Closed-walk bounds for the Γ-matrix Kitaev model on a four-coordinated tetragonal net, K = (3, 3, 2)

Spins 3/2, each with five anticommuting Hermitian matrices Γ that square to 1, sit on an infinite four-coordinated tetragonal net. Its 3D cell has eight sites (A1 to A8), and A5(−1,−1,0) is A5 shifted by (−1,−1,0) cells. Each cell's 16 bonds form three symmetry classes:
class 1, K₁ = 3: A1–A5(−1,−1,0), A2–A6, A3–A7(1,−1,0), A4–A8 (making dimers)
class 2, K₂ = 3: A1–A3, A1–A7, A2–A4, A2–A8(1,1,0), A3–A5, A4–A6(1,−1,0), A5–A7, A6–A8(0,2,0) (making squares)
class 3, K₃ = 2: A1–A2, A3–A4(0,0,−1), A5–A6(1,0,0), A7–A8(0,1,−1) (making dimers)
A site uses a different Γ for each of its bonds in H = Σ K ΓᵢΓⱼ. Bound the ground-state energy per site, e, without assuming a flux sector.

Bounds are rounded outwards (lower ones down, upper ones up), and any percentage after “over” down; a tiny safety margin can shift even round values. Gaps come from the printed bounds.

Kitaev's mapping turns H into free Majorana fermions with conserved bond signs uᵢⱼ = −uⱼᵢ = ±1. For the best signs, e = −⟨|ε|⟩/2, averaged over the eigenvalues ε of Mᵢⱼ = iKuᵢⱼ. Row sums show |ε| ≤ 11. The moments μₙ = ⟨εⁿ⟩ count closed walks, and odd loops cancel against their reverses. Let w₁, w₂, w₃, w₄ be the mean product of iu around these loops, from −1 (π flux) to 1:
w₁: A1–A3–A5–A7, two squares a cell
w₂: A1–A7–A5–A6(1,0,0)–A4(0,1,0)–A8(0,1,0)–A6(0,−1,0)–A5(−1,−1,0), eight octagons a cell
w₃: A1–A3–A5–A6(1,0,0)–A4(0,1,0)–A8(0,1,0)–A6(0,−1,0)–A5(−1,−1,0), eight octagons a cell
w₄: A1–A3–A7(1,−1,0)–A1(1,−1,0)–A5(0,−2,0)–A7(0,−2,0)–A3(−1,−1,0)–A5(−1,−1,0), two octagons a cell
With ΣK² = 31 at A1,
  μ₂ = 31
  μ₄ = 1663 + 162w₁
  μ₆ = 105283 + 21384w₁
  μ₈ = 7258369 + 2221344w₁ + 46656w₂ + 46656w₃ + 26244w₄

Cauchy–Schwarz gives e ≥ −√μ₂/2 ≥ −2.7839. An even polynomial that touches t = |ε| from above at 3 and 8 uses more:
  83520 + 13465t² − 170t⁴ + t⁶ − 63888t = (t − 3)²(t − 8)²(145 + 22t + t²) ≥ 0.
Averaging gives 63888⟨|ε|⟩ ≤ 323508 − 6156w₁, which is at most 329664, at w₁ = −1. So e ≥ −3434/1331 > −2.5801.

For a trial sector, take u = 1 along each bond as listed. Then w₁ = −1, w₂ = −1, w₃ = 1 and w₄ = −1, and this sector has μ₄ = 1501 and μ₆ = 83899. Hölder's inequality gives e ≤ −√(μ₂³/μ₄)/2 ≤ −2.2275, and polynomials under |ε| of degree 8, 12 and 32 give −2.4213, −2.4855 and −2.5279. An uncertified band sum is −2.5318.

Any even polynomial above |ε| on [0, 11] bounds e from below once every loop is given its worst flux. A linear program picks one of each degree, and Sturm's theorem checks it. The last two columns describe the uncertified optimum, and like the gap they use the loop relations.
degree | loop types | e ≥ | with loop relations | relative gap to −2.5279 | touches at t | w₁, w₂, w₃, w₄
2 | 0 | −2.7839 | −2.7839 | 10% | 5.6 | –
4 | 1 | −2.6876 | −2.6876 | 6.3% | 5.0, 11.0 | −1
6 | 1 | −2.5739 | −2.5739 | 1.8% | 3.3, 7.6 | −1
8 | 4 | −2.5695 | −2.5637 | 1.4% | 3.1, 7.4, 11.0 | −1, −1, 1, −1
10 | 19 | −2.5593 | −2.5468 | 0.75% | 2.6, 6.2, 8.2 | −1, 1, −1, −1
12 | 55 | −2.5593 | −2.5444 | 0.65% | 2.5, 5.9, 8.0, 11.0 | −1, 1, −1, −1
14 | 329 | −2.5593 | −2.5391 | 0.44% | 2.2, 4.8, 7.2, 8.5 | −1, 1, −1, −1
Loops of types 1 and 2 merge into one of type 3, whose sign is their product. That relation requires −w₁ − w₂ − w₃ ≤ 1. Without the relations, the optimum at degree 8 has w₁ = −1, w₂ = −1 and w₃ = −1, which makes the left side 3.

The best lower bound is the table's entry for degree 14 with loop relations, from a separate polynomial that isn't printed. So −2.5391 ≤ e ≤ −2.5279. At degree 14 with the loop relations, w₁ ≥ −0.77 would force e ≥ −2.5275, so over 88% of those squares have π flux. The 0.0112 between the bounds is too wide for this energy argument to fix the sign of w₂ or w₃. Only w₁, w₂ and w₃ were tested in this way.